A parabolic quantum dot with Dresselhaus coupling in a magnetic field

An electron in the continuum plane has H = ½π² + ½r² + 0.75(σ_xπ_x − σ_yπ_y) − 0.25σ_z, with π = p + 0.75(−y, x) for a field B = 1.5, Pauli matrices σ and ħ = m = e = 1. Enclose E, the second level with J = L_z − σ_z/2 = −1/2.

Bounds, including intermediate ones, are rounded outwards (lower ones down, upper ones up). Relative gaps and percentages come from the printed numbers.

The Fock–Darwin frequencies are Ω = √(1 + 0.5625) = 1.25 and Ω ± B/2 = 2 and 0.5. With n₊ and n₋ circular quanta, L_z = n₊ − n₋ and the energy is 1.25 + 2n₊ + ½n₋ − 0.25σ_z. The coupling raises n₊ while turning ↓ to ↑, with the squared element (0.75·2)²(n₊ + 1)/1.25 = 1.8(n₊ + 1), and raises n₋ while turning ↑ to ↓, with 0.1125(n₋ + 1). The sector is a chain with energies aᵢ and bonds bᵢ from i to i + 1:
i | n₊, n₋, spin | aᵢ | bᵢ²
0 | 0, 0, ↑ | 1 | 0.1125
1 | 0, 1, ↓ | 2 | 1.8
2 | 1, 1, ↑ | 3.5 | 0.225
3 | 1, 2, ↓ | 4.5 | 3.6
4 | 2, 2, ↑ | 6 | 0.3375
5 | 2, 3, ↓ | 7 | 5.4
6 | 3, 3, ↑ | 8.5 | 0.45
7 | 3, 4, ↓ | 9.5 | 7.2

Cutting the chain gives upper bounds. For lower bounds, Cauchy–Schwarz trades each bond b of the tail for shifts −w and −b²/w of its two sites. If the tail then stays above ε, there are at most as many levels below ε as negative pivots dᵢ = aᵢ − ε − bᵢ²/dᵢ₊₁.

Keep 3 sites, with w alternating between 0.098 and 0.8 from b₂ on. Site 3 becomes 4.5 − 0.8 − 0.225/0.098 ≥ 1.404, and site 4 becomes 6 − 0.098 − 3.6/0.8 ≥ 1.402. Every two sites these rise by 1.4 and 0.25. At ε = 1.391:
  d₂ = 2.109 − 0.098 ≈ 2.011
  d₁ = 0.609 − 1.8/2.011 ≈ −0.286077
  d₀ = −0.391 + 0.1125/0.286077 ≈ 0.0023
With one negative pivot, E ≥ 1.391. The plain cut at ε = 1.412 has
  d₂ = 2.088
  d₁ = 0.588 − 1.8/2.088 ≈ −0.27407
  d₀ = −0.412 + 0.1125/0.27407 ≈ −0.0015
With two negative pivots, E ≤ 1.412.

Keep 6 sites, with w alternating between 0.77 and 0.062 from b₅ on. Site 6 becomes 8.5 − 0.062 − 5.4/0.77 ≥ 1.425012, and site 7 becomes 9.5 − 0.77 − 0.45/0.062 ≥ 1.471935. Every two sites these rise by 0.16 and 0.69. At ε = 1.391919:
  d₅ = 5.608081 − 0.77 ≈ 4.8381
  d₄ = 4.608081 − 0.3375/4.8381 ≈ 4.538322
  d₃ = 3.108081 − 3.6/4.538322 ≈ 2.314836
  d₂ = 2.108081 − 0.225/2.314836 ≈ 2.0108819
  d₁ = 0.608081 − 1.8/2.0108819 ≈ −0.287048644
  d₀ = −0.391919 + 0.1125/0.287048644 ≈ 0.00000064
With one negative pivot, E ≥ 1.391919. The plain cut at ε = 1.391934 has
  d₅ = 5.608066
  d₄ = 4.608066 − 0.3375/5.608066 ≈ 4.5478848
  d₃ = 3.108066 − 3.6/4.5478848 ≈ 2.3164892
  d₂ = 2.108066 − 0.225/2.3164892 ≈ 2.01093626
  d₁ = 0.608066 − 1.8/2.01093626 ≈ −0.28703945
  d₀ = −0.391934 + 0.1125/0.28703945 ≈ −0.0000018
With two negative pivots, E ≤ 1.391934.

In exact arithmetic, with gaps relative to the oscillator energy 1.25:
sites | first w | lower | upper | relative gap | seconds
2 | 0.9 | 1.38 | 2.11 | 0.58 | 0.03
3 | 0.098 | 1.391 | 1.412 | 0.017 | 0.04
4 | 0.8 | 1.3918 | 1.3970 | 0.0042 | 0.04
5 | 0.07 | 1.39191 | 1.39203 | 9.6e-5 | 0.04
6 | 0.77 | 1.391919 | 1.391934 | 1.2e-5 | 0.05
8 | 0.76 | 1.391919290 | 1.391919305 | 1.2e-8 | 0.05

The eigenstate's weights on sites 0 to 5 are about 0.3329, 0.4546, 0.2024, 0.0085, 0.0015 and 2.1e-5 (uncertified). They give ⟨σ_z⟩ ≈ 0.074. Second-order perturbation theory from site 1 gives 2 + 0.1125/1 − 1.8/1.5 ≈ 0.913, which is below the best lower bound by 38% of 1.25.

The lowest level at six values of J:
J | without the coupling | lower | upper
3/2 | 3.5 | 2.19688 | 2.19689
1/2 | 1.5 | 0.70150 | 0.70151
−1/2 | 1 | 0.78768 | 0.78769
−3/2 | 1.5 | 1.16607 | 1.16608
−5/2 | 2 | 1.57011 | 1.57012
−7/2 | 2.5 | 1.98804 | 1.98805
Of these, J = 1/2 is the lowest. Any other J has n₊ ≥ 2 or n₋ ≥ 4, so its quanta carry at least 2. Completing squares with a share 0.65 of that energy absorbs the coupling, and leaves at least 1.25 + 0.35·2 + min(0.25 − 0.9/0.65, −0.25 − 0.225/0.65) ≥ 0.815, so J = 1/2 is the ground state.